An electron in a disc with a magnetic field and a Robin wall: local-energy bounds

In effective atomic units, H = ½(−i∇ + A)² acts in the 2D continuum region r < 8, with ∂ψ/∂r = −½ψ at r = 8. The vector potential A_φ = 0.025r describes a uniform field B = 0.05. States go as e^(imφ). Bound E, the second level with m = −2, from both sides. Levels are counted within that sector.

Bounds, including intermediate ones, are rounded outwards (lower ones down, upper ones up). Gaps and shortfalls come from the printed numbers.

Here ½(m/r + A_φ)² = 2/r² − 0.05 + 0.0003125r². Since −0.05 + 0.0003125r² ≥ −0.05, and the second level without it is at least 0.4129, E ≥ 0.3629.

Put r = 8x and write the radial function as r² f(x). On 0 < x < 1,
  Hf = [−25x f″ − 125f′ − (160x − 64x³)f]/(3200x).
The boundary condition is f′(1) = −6f(1). Any such f with one simple node and a bounded local energy e = Hf/f is the second eigenfunction of H − e, with eigenvalue 0, so E lies between the extremes of e. The node is put at x = 7/10. For e to stay finite, f needs f′(0) = 0 and f″(7/10) = −(50/7)f′(7/10).

The simplest choice is f = 122108 − 848631x² + 1168600x³ − 446100x⁴ = (7 − 10x)(17444 + 24920x − 85633x² + 44610x³). Then e = (8394715 − 9918800x + 3704424x² − 1385680x³ − 1370128x⁴ + 713760x⁵)/(13955200 + 19936000x − 68506400x² + 35688000x³), which is least at x = 1 and greatest at x = 0, so 0.128 ≤ E ≤ 0.602.

Degree 6 allows:
  f = (7 − 10x)(98 + 140x − 241x² − 478x³ + 758x⁴ − 268x⁵) = 686 − 3087x² − 936x³ + 10086x⁴ − 9456x⁵ + 2680x⁶,
  f′ = −6174x − 2808x² + 40344x³ − 47280x⁴ + 16080x⁵,
  f″ = −6174 − 5616x + 121032x² − 189120x³ + 80400x⁴,
  3200x·Hf = 816340x + 491400x² − 7530976x³ + 10787760x⁴ − 5831328x⁵ + 1453056x⁶ + 216704x⁷ − 605184x⁸ + 171520x⁹,
  e = (29155 + 59200x − 184392x² + 121860x³ − 34176x⁴ + 3072x⁵ + 12128x⁶ − 4288x⁷)/(78400 + 112000x − 192800x² − 382400x³ + 606400x⁴ − 214400x⁵).
Expand both polynomials in x^j(1 − x)^(7 − j):
j | numerator | denominator | ratio
0 | 29155 | 78400 | 0.3719
1 | 263285 | 660800 | 0.3984
2 | 783063 | 2125600 | 0.3684
3 | 1108325 | 3077600 | 0.3601
4 | 813769 | 2132800 | 0.3815
5 | 288039 | 708800 | 0.4064
6 | 40509 | 117600 | 0.3445
7 | 2559 | 7200 | 0.3554
The denominators are positive, so f has no other zero and e is a weighted mean of the ratios. Rows 6 and 5, rounded outwards, prove 0.3444 ≤ E ≤ 0.4064. Subdivision sharpens that to 0.3542 ≤ E ≤ 0.3820, with e least near x = 0.98.

Degree 8 does better:
  f = (7 − 10x)(1715 + 2450x − 4151x² − 5532x³ + 786x⁴ + 15392x⁵ − 14318x⁶ + 3820x⁷) = 12005 − 53557x² + 2786x³ + 60822x⁴ + 99884x⁵ − 254146x⁶ + 169920x⁷ − 38200x⁸,
  f′ = −107114x + 8358x² + 243288x³ + 499420x⁴ − 1524876x⁵ + 1189440x⁶ − 305600x⁷,
  f″ = −107114 + 16716x + 729864x² + 1997680x³ − 7624380x⁴ + 7136640x⁵ − 2139200x⁶,
  3200x·Hf = 14146300x − 1462650x² − 39320160x³ − 112815260x⁴ + 368059832x⁵ − 342899136x⁶ + 136235968x⁷ − 20794624x⁸ − 10153344x⁹ + 10874880x¹⁰ − 2444800x¹¹,
  e = (1010450 + 1339025x − 895690x² − 9337790x³ + 12950288x⁴ − 5992384x⁵ + 1170592x⁶ + 186944x⁷ − 458176x⁸ + 122240x⁹)/(2744000 + 3920000x − 6641600x² − 8851200x³ + 1257600x⁴ + 24627200x⁵ − 22908800x⁶ + 6112000x⁷).
Expand both polynomials in x^j(1 − x)^(9 − j):
j | numerator | denominator | ratio
0 | 1010450 | 2744000 | 0.3682
1 | 10433075 | 28616000 | 0.3646
2 | 46192710 | 123502400 | 0.3740
3 | 106762880 | 284913600 | 0.3747
4 | 140416158 | 373940800 | 0.3755
5 | 108391506 | 285835200 | 0.3792
6 | 48462186 | 128712000 | 0.3765
7 | 12239856 | 34027200 | 0.3597
8 | 1719072 | 4752000 | 0.3618
9 | 95499 | 259200 | 0.3684
Rows 7 and 5, rounded outwards, prove 0.3597 ≤ E ≤ 0.3793. Subdivision sharpens that to 0.3644 ≤ E ≤ 0.3755, with e least near x = 0.93.

The next level in the sector is Δ ≈ 0.425 higher. Polynomials that share a numerical solution's node, near x = 0.7026, are fitted to flatten e about its energy. Checked exactly, they give:
degree | lower | upper | gap/Δ | seconds
6 | 0.365 | 0.378 | 0.031 | 0.01
8 | 0.37111 | 0.37179 | 0.0016 | 0.02
10 | 0.371412 | 0.371440 | 6.6e-5 | 0.03
12 | 0.37142532 | 0.37142614 | 1.9e-6 | 0.03
15 | 0.3714257516 | 0.3714257550 | 8.0e-9 | 0.07

At E ≈ 0.37143 the eigenfunction's series begins 1 − 4.50x² + 7.66x⁴, and f/12005 begins 1 − 4.46x² + 0.232x³ + 5.07x⁴ + 8.32x⁵. The printed f of degree 8 has ⟨r⟩ ≈ 4.866, against 4.847 for the eigenfunction (both uncertified). Its bounds are 0.026 Δ apart, while its mean energy is only 6.9e-5 Δ below E (from unrounded values). With the node held at 7/10, the fit of degree 15 gives only 0.364 ≤ E ≤ 0.376, a gap of 0.028 Δ. The comparison bound falls short of the best upper bound by 0.020 Δ (potential's minimum).

Local-energy bounds on the same level as the outer wall moves:
outer wall's r | lower | upper
5.6 | 0.76347 | 0.76348
7.2 | 0.46022 | 0.46023
8 | 0.37142 | 0.37143
10.4 | 0.21716 | 0.21717